Weighted cluster bounds for the extended Hubbard model on the Shastry–Sutherland lattice at n = 1

Spin-½ electrons move on an infinite two-dimensional lattice with sites A, B, C and D in each cell. Each cell's bonds, with the far end's cell offset in brackets, are of two types:
  α (sides): A–B, A–C, B–D, C–D, B–A(1,0), D–C(1,0), C–A(0,1), D–B(0,1), with t = 1
  β (dimers): A–D, B–C(1,−1), with t = 1.4
Each site has five bonds.

  H = Σ_bonds [−t T_ij + V q_i q_j] + Σ_sites (U/2) q_i²,

with T_ij = Σ_σ (c†_iσ c_jσ + h.c.) and q_i = n_i − 1. Here V = 0.5 and U = 3. There is n = 1 electron per site, and e is the ground-state energy per site. How well do clusters of 2 to 8 sites bound e from below?

Bounds are rounded outwards (lower ones down, upper ones up), and levels are rounded down unless marked “about”. Unless stated otherwise, gaps and percentages come from the printed numbers.

Single bonds. Sharing each site's terms equally among its bonds writes H as a sum of two-site operators h.
  α, 8 per cell: h = −T_12 + 0.5 q_1 q_2 + 0.3(q_1² + q_2²). Its covalent and even ionic singlets form [[0, −2], [−2, 0.1]]. With N = 0 to 4 electrons the lowest levels are 1.1, −0.7, 0.05 − 0.05√1601 ≥ −1.9507, −0.7 and 1.1.
  β, 2 per cell: h = −1.4 T_12 + 0.5 q_1 q_2 + 0.3(q_1² + q_2²). Its covalent and even ionic singlets form [[0, −2.8], [−2.8, 0.1]]. The levels are 1.1, −1.1, −2.7505, −1.1 and 1.1.
The minima add, so e ≥ [8 × (−1.9507) + 2 × (−2.7505)]/4 ≥ −5.2767.

Upper bounds come from trial states. Uncorrelated sites, filled at random so as to minimize just the on-site terms, have energy 0. A Hartree–Fock state with no appreciable local spins and about equal densities on all sites gives e ≤ −1.4412. Separate strips holding 13/15 of the bonds, in matrix-product states of bond dimension 50, give e ≤ −1.3264. A gap is the distance from a lower bound to −1.4412, relative to the energy 1.4412 gained over the uncorrelated sites.

Anderson's clusters. Averaging a ground state over the lattice's symmetries keeps its energy and gives equivalent terms equal means. All sites are equivalent. So if a cluster operator h has the same total coefficient, for each type of term, as one cell of H − μ Σ q_i, then 4e = ⟨h⟩, which is at least the lowest level λ of h over all sectors of particle number and Sᶻ. Each bound has its own best μ, and a cluster's means refer to a mixture of the lowest states of h with the right density. The table gives the lower bound on e when each total is shared equally, and when the shares are optimized. Sites are named by position, so B10 is site B of cell (1,0).
row | sites | shape | bonds | largest sector | equal weights | optimized | gap | seconds
(a) | A00 B00 D00 | triangle | 2α 1β | 9 | −2.5825 | −2.4184 | 68% | <0.1
(b) | A00 B00 C00 D00 | two triangles | 4α 1β | 36 | −2.2860 | −1.9679 | 37% | <0.1
(c) | A00 B00 D00 B01 C10 | two triangles | 4α 2β | 100 | −2.4055 | −2.1711 | 51% | 0.3
(d) | A00 B00 C00 D00 B01 | two triangles, one dangling site | 5α 1β | 100 | −2.1773 | −1.9268 | 34% | 0.2
(e) | A00 B00 C00 D00 B01 C10 | three triangles | 6α 2β | 400 | −2.2198 | −1.8819 | 31% | 0.5
(f) | A01 B01 D01 B02 C10 A11 C11 | three triangles, 4-ring | 7α 3β | 1225 | −2.1911 | −2.0306 | 41% | 3
(g) | B01 C10 A11 B11 C11 D11 B12 | three triangles, one dangling site | 7α 2β | 1225 | −2.2002 | −1.8386 | 28% | 2
(h) | A01 B01 D01 B02 C10 A11 C11 D11 | four triangles, 4-ring | 8α 4β | 4900 | −2.2028 | −2.0094 | 39% | 10
(i) | B01 C10 A11 B11 C11 D11 B12 C21 | four triangles | 8α 3β | 4900 | −2.1455 | −1.7876 | 24% | 6
With equal weights (c), (e), (f), (g) and (h) each lose to some smaller cluster. Optimized, (b) with 4 sites beats every equal-weight row. At equal size, optimized (g) beats (f) and (i) beats (h) despite having fewer bonds.

Number the sites as listed, from 1. Row (a) has bonds α 12 23, β 13. Its optimized weights, at μ = 2.38, round to
  h = −8(T_12 + T_23)/2 − 2.8 T_13 + 0.16(q_1² + q_3²)/2 + 5.84 q_2² + 4(q_1 q_2 + q_2 q_3)/2 + q_1 q_3 − 5.01(q_1 + q_3)/2 − 4.51 q_2.
With 0, 1, 2, … electrons the lowest levels are about 20.52, 2.76, −9.657, −9.674, −9.19, −6.87, 1.48. The proved minimum gives e ≥ −9.6743/4 ≥ −2.4186. A separate certificate, not shown, has less rounded coefficients, and its own minimum over all particle numbers gives −2.4184.

Row (d) has bonds α 12 13 24 34 45, β 14. Its optimized weights, at μ = 1.14, round to
  h = −3.56(T_12 + T_13)/2 − 4(T_24 + T_34)/2 − 0.44 T_45 − 2.8 T_14 + 1.64 q_1² + 1.2(q_2² + q_3²)/2 + 2.99 q_4² + 0.17 q_5² + 0.83(q_1 q_2 + q_1 q_3)/2 + 2.48(q_2 q_4 + q_3 q_4)/2 + 0.69 q_4 q_5 + q_1 q_4 − 2.21 q_1 − 0.25(q_2 + q_3)/2 − 2.21 q_4 + 0.11 q_5.
The levels are about 15.56, 3.28, −6.32, −7.45, −7.707, −7.708, −7.707, −6.79, −4.27, −0.58, 6.44. The proved minimum gives e ≥ −7.7078/4 ≥ −1.9270. A separate certificate with less rounded coefficients gives −1.9268.

Row (e) has bonds α 12 13 24 34 45 46, β 14 56. Its optimized weights, at μ = 0.86, round to
  h = −1.8(T_12 + T_13)/2 − 4.07(T_24 + T_34)/2 − 2.13(T_45 + T_46)/2 − 2.6 T_14 − 0.2 T_56 + 1.21 q_1² + 0.78(q_2² + q_3²)/2 + 3.37 q_4² + 0.64(q_5² + q_6²)/2 + 0.88(q_1 q_2 + q_1 q_3)/2 + 1.28(q_2 q_4 + q_3 q_4)/2 + 1.84(q_4 q_5 + q_4 q_6)/2 + 0.82 q_1 q_4 + 0.18 q_5 q_6 − 1.47 q_1 − 0.12(q_2 + q_3)/2 − 1.51 q_4 − 0.34(q_5 + q_6)/2.
The levels are about 14.44, 3.20, −4.84, −6.27, −7.24, −7.525, −7.529, −7.530, −7.19, −6.50, −5.04, −0.47, 7.56. The proved minimum gives e ≥ −7.5297/4 ≥ −1.8825. A separate certificate with less rounded coefficients gives −1.8819.

Row (i) has bonds α 13 23 34 35 46 56 67 68, β 12 36 78. In its certificate, at μ = 0.77, h is the sum over rows of the coefficient times the average of the operators.
operators | equal share | mean at equal shares (uncertified) | optimized coefficient, rounded
T_ij on α bonds, total −8:
  T_13, T_23, T_67, T_68 | 1/2 | 0.79 | −2.47
  T_34, T_35, T_46, T_56 | 1/2 | 0.91 | −5.53
T_ij on β bonds, total −2.8:
  T_12, T_78 | 2/3 | 1.69 | −0.02
  T_36 | 1/3 | 0.80 | −2.78
q_i², total 6:
  q_1², q_2², q_7², q_8² | 1/2 | 0.41 | 0.17
  q_3², q_6² | 1/4 | 0.50 | 5.17
  q_4², q_5² | 1/4 | 0.56 | 0.66
q_i q_j on α bonds, total 4:
  q_1 q_3, q_2 q_3, q_6 q_7, q_6 q_8 | 1/2 | −0.05 | 2.44
  q_3 q_4, q_3 q_5, q_4 q_6, q_5 q_6 | 1/2 | −0.21 | 1.56
q_i q_j on β bonds, total 1:
  q_1 q_2, q_7 q_8 | 2/3 | −0.27 | 0.06
  q_3 q_6 | 1/3 | −0.02 | 0.94
q_i, total −3.08:
  q_1, q_2, q_7, q_8 | 1/2 | −0.13 | 0
  q_3, q_6 | 1/4 | −0.22 | −2.9
  q_4, q_5 | 1/4 | 0.48 | −0.18
The levels are about 14.08, 3.44, −4.95, −6.22, −6.86, −7.113, −7.148, −7.147, −7.145, −7.154, −7.154, −7.147, −7.131, −5.51, −3.57, 0.94, 7.92. The proved minimum gives e ≥ −7.1542/4 ≥ −1.7886. A separate certificate with less rounded coefficients gives −1.7876. Equal weights let ⟨T_12⟩ exceed ⟨T_36⟩ by 0.89, and the optimum brings both to about 1.14.

Reweighting (i) gains 0.3579, or 51% of its gap at equal weights. By the unrounded bounds of separate runs, reweighting only T_ij gives 60% of that gain, only q_i gives 46%, only q_i q_j gives 23% and only q_i² gives 8%. Reweighting all but T_ij gives 65%, all but q_i gives 89%, all but q_i q_j gives 98% and all but q_i² gives 75%.

The gap 0.3464 of (i) splits among the terms of H by the difference of their uncertified means:
term | coefficient per site | mean in the bound | in the best trial state | part of the gap
T_ij on α bonds | −2 | 0.74695 | 0.62924 | 0.2354
T_ij on β bonds | −0.7 | 1.13565 | 1.19780 | −0.0435
q_i² | 1.5 | 0.40653 | 0.50000 | 0.1402
q_i q_j on α bonds | 1 | −0.07365 | −0.04949 | 0.0242
q_i q_j on β bonds | 0.25 | −0.13925 | −0.17934 | −0.0100
These approximate parts add up to 0.3463.

Result: −1.7876 ≤ e ≤ −1.4412, a gap of 24%. The lower bound comes from the separate certificate for row (i).